Testing the correlations of five spins 1/2

Let Cᵢⱼ = 4⟨Sᵢ·Sⱼ⟩, with ħ = 1. Does any state have these values?
  (a) C₁₂ = −0.3, C₁₃ = −0.1, C₁₄ = 0.3, C₁₅ = −2.4, C₂₃ = 0.1, C₂₄ = −2.4, C₂₅ = 0.3, C₃₄ = −0.1, C₃₅ = 0.1, C₄₅ = −0.3
  (b) C₁₂ = −0.3, C₁₃ = −0.2, C₁₄ = −1.1, C₁₅ = −0.2, C₂₃ = −0.2, C₂₄ = −0.2, C₂₅ = −2.3, C₃₄ = −0.9, C₃₅ = −0.3, C₄₅ = −0.4
  (c) C₁₂ = −1.5, C₁₃ = −0.4, C₁₄ = −1, C₁₅ = −1.4, C₂₃ = −1.1, C₂₄ = −0.4, C₂₅ = −0.1, C₃₄ = −1.5, C₃₅ = −1, C₄₅ = −0.4

(a) Each lies in a pair's range, [−3, 1]. The total spin S of a group fixes Σ Sᵢ·Sⱼ over its pairs at [S(S+1) − Σ s(s+1)]/2, and two groups with largest spins a ≥ b have a scalar product of at least −b(a + 1). So sums of C have floors, which the tables test on each group of sites.

For three sites, the sum over all pairs is at least 4·(3/4 − 3·(3/4))/2, at S = 1/2. The sum from each site in turn to the rest, such as C₁₂ + C₁₃, is at least 4·(−1/2)·2.
sites | all pairs ≥ −3 | each site with the rest ≥ −4
1 2 3 | −0.3 | −0.4, −0.2, 0
1 2 4 | −2.4 | 0, −2.7, −2.1
1 2 5 | −2.4 | −2.7, 0, −2.1
1 3 4 | 0.1 | 0.2, −0.2, 0.2
1 3 5 | −2.4 | −2.5, 0, −2.3
1 4 5 | −2.4 | −2.1, 0, −2.7
2 3 4 | −2.4 | −2.3, 0, −2.5
2 3 5 | 0.5 | 0.4, 0.2, 0.4
2 4 5 | −2.4 | −2.1, −2.7, 0
3 4 5 | −0.3 | 0, −0.4, −0.2

For four sites, the sum over all pairs is at least 4·(0 − 4·(3/4))/2, at S = 0. The sum from each site in turn to the rest, such as C₁₂ + C₁₃ + C₁₄, is at least 4·(−1/2)·(5/2). The three ways of splitting them into two pairs give sums such as C₁₃ + C₁₄ + C₂₃ + C₂₄, of at least 4·(−1)·2.
sites | all pairs ≥ −6 | each site with the rest ≥ −5 | two against two ≥ −8
1 2 3 4 | −2.5 | −0.1, −2.6, −0.1, −2.2 | −2.1, 0, −2.9
1 2 3 5 | −2.3 | −2.8, 0.1, 0.1, −2 | −2.1, −2.5, 0
1 2 4 5 | −4.8 | −2.4, −2.4, −2.4, −2.4 | −4.2, −5.4, 0
1 3 4 5 | −2.5 | −2.2, −0.1, −0.1, −2.6 | −2.1, −2.9, 0
2 3 4 5 | −2.3 | −2, 0.1, −2.8, 0.1 | −2.1, 0, −2.5

For five sites, the sum over all pairs is at least 4·(3/4 − 5·(3/4))/2, at S = 1/2. The sum from each site in turn to the rest, such as C₁₂ + C₁₃ + C₁₄ + C₁₅, is at least 4·(−1/2)·3.
sites | all pairs ≥ −6 | each site with the rest ≥ −6
1 2 3 4 5 | −4.8 | −2.5, −2.3, 0, −2.5, −2.3

All pass, which alone proves nothing. They belong to the mixture of 70% (1,5)(2,4)↑₃, 20% ↓₁↑₂↑₃↓₄↑₅ and 10% ↑₁↓₂↑₃↑₄↓₅, where (i,j) is a singlet and an arrow a fully polarized spin.

(b) Each lies in a pair's range, [−3, 1].

sites | all pairs ≥ −3 | each site with the rest ≥ −4
1 2 3 | −0.7 | −0.5, −0.5, −0.4
1 2 4 | −1.6 | −1.4, −0.5, −1.3
1 2 5 | −2.8 | −0.5, −2.6, −2.5
1 3 4 | −2.2 | −1.3, −1.1, −2
1 3 5 | −0.7 | −0.4, −0.5, −0.5
1 4 5 | −1.7 | −1.3, −1.5, −0.6
2 3 4 | −1.3 | −0.4, −1.1, −1.1
2 3 5 | −2.8 | −2.5, −0.5, −2.6
2 4 5 | −2.9 | −2.5, −0.6, −2.7
3 4 5 | −1.6 | −1.2, −1.3, −0.7

sites | all pairs ≥ −6 | each site with the rest ≥ −5 | two against two ≥ −8
1 2 3 4 | −2.9 | −1.6, −0.7, −1.3, −2.2 | −1.7, −2.5, −1.6
1 2 3 5 | −3.5 | −0.7, −2.8, −0.7, −2.8 | −2.9, −1, −3.1
1 2 4 5 | −4.5 | −1.6, −2.8, −1.7, −2.9 | −3.8, −1.1, −4.1
1 3 4 5 | −3.1 | −1.5, −1.4, −2.4, −0.9 | −2.5, −1.7, −2
2 3 4 5 | −4.3 | −2.7, −1.4, −1.5, −3 | −3.7, −3.8, −1.1

sites | all pairs ≥ −6 | each site with the rest ≥ −6
1 2 3 4 5 | −6.1 | −1.8, −3, −1.6, −2.6, −3.2

So no state has them: C₁₂ + C₁₃ + C₁₄ + C₁₅ + C₂₃ + C₂₄ + C₂₅ + C₃₄ + C₃₅ + C₄₅ = −0.3 − 0.2 − 1.1 − 0.2 − 0.2 − 0.2 − 2.3 − 0.9 − 0.3 − 0.4 = −6.1 is 1.7% beyond its floor.

(c) Each lies in a pair's range, [−3, 1].

sites | all pairs ≥ −3 | each site with the rest ≥ −4
1 2 3 | −3 | −1.9, −2.6, −1.5
1 2 4 | −2.9 | −2.5, −1.9, −1.4
1 2 5 | −3 | −2.9, −1.6, −1.5
1 3 4 | −2.9 | −1.4, −1.9, −2.5
1 3 5 | −2.8 | −1.8, −1.4, −2.4
1 4 5 | −2.8 | −2.4, −1.4, −1.8
2 3 4 | −3 | −1.5, −2.6, −1.9
2 3 5 | −2.2 | −1.2, −2.1, −1.1
2 4 5 | −0.9 | −0.5, −0.8, −0.5
3 4 5 | −2.9 | −2.5, −1.9, −1.4

sites | all pairs ≥ −6 | each site with the rest ≥ −5 | two against two ≥ −8
1 2 3 4 | −5.9 | −2.9, −3, −3, −2.9 | −2.9, −5.1, −3.8
1 2 3 5 | −5.5 | −3.3, −2.7, −2.5, −2.5 | −3, −5, −3
1 2 4 5 | −4.8 | −3.9, −2, −1.8, −1.9 | −2.9, −3.7, −3
1 3 4 5 | −5.7 | −2.8, −2.9, −2.9, −2.8 | −4.9, −3.7, −2.8
2 3 4 5 | −4.5 | −1.6, −3.6, −2.3, −1.5 | −3, −3.1, −2.9

sites | all pairs ≥ −6 | each site with the rest ≥ −6
1 2 3 4 5 | −8.8 | −4.3, −3.1, −4, −3.3, −2.9

So no state has them: C₁₂ + C₁₃ + C₁₄ + C₁₅ + C₂₃ + C₂₄ + C₂₅ + C₃₄ + C₃₅ + C₄₅ = −1.5 − 0.4 − 1 − 1.4 − 1.1 − 0.4 − 0.1 − 1.5 − 1 − 0.4 = −8.8 is 47% beyond its floor.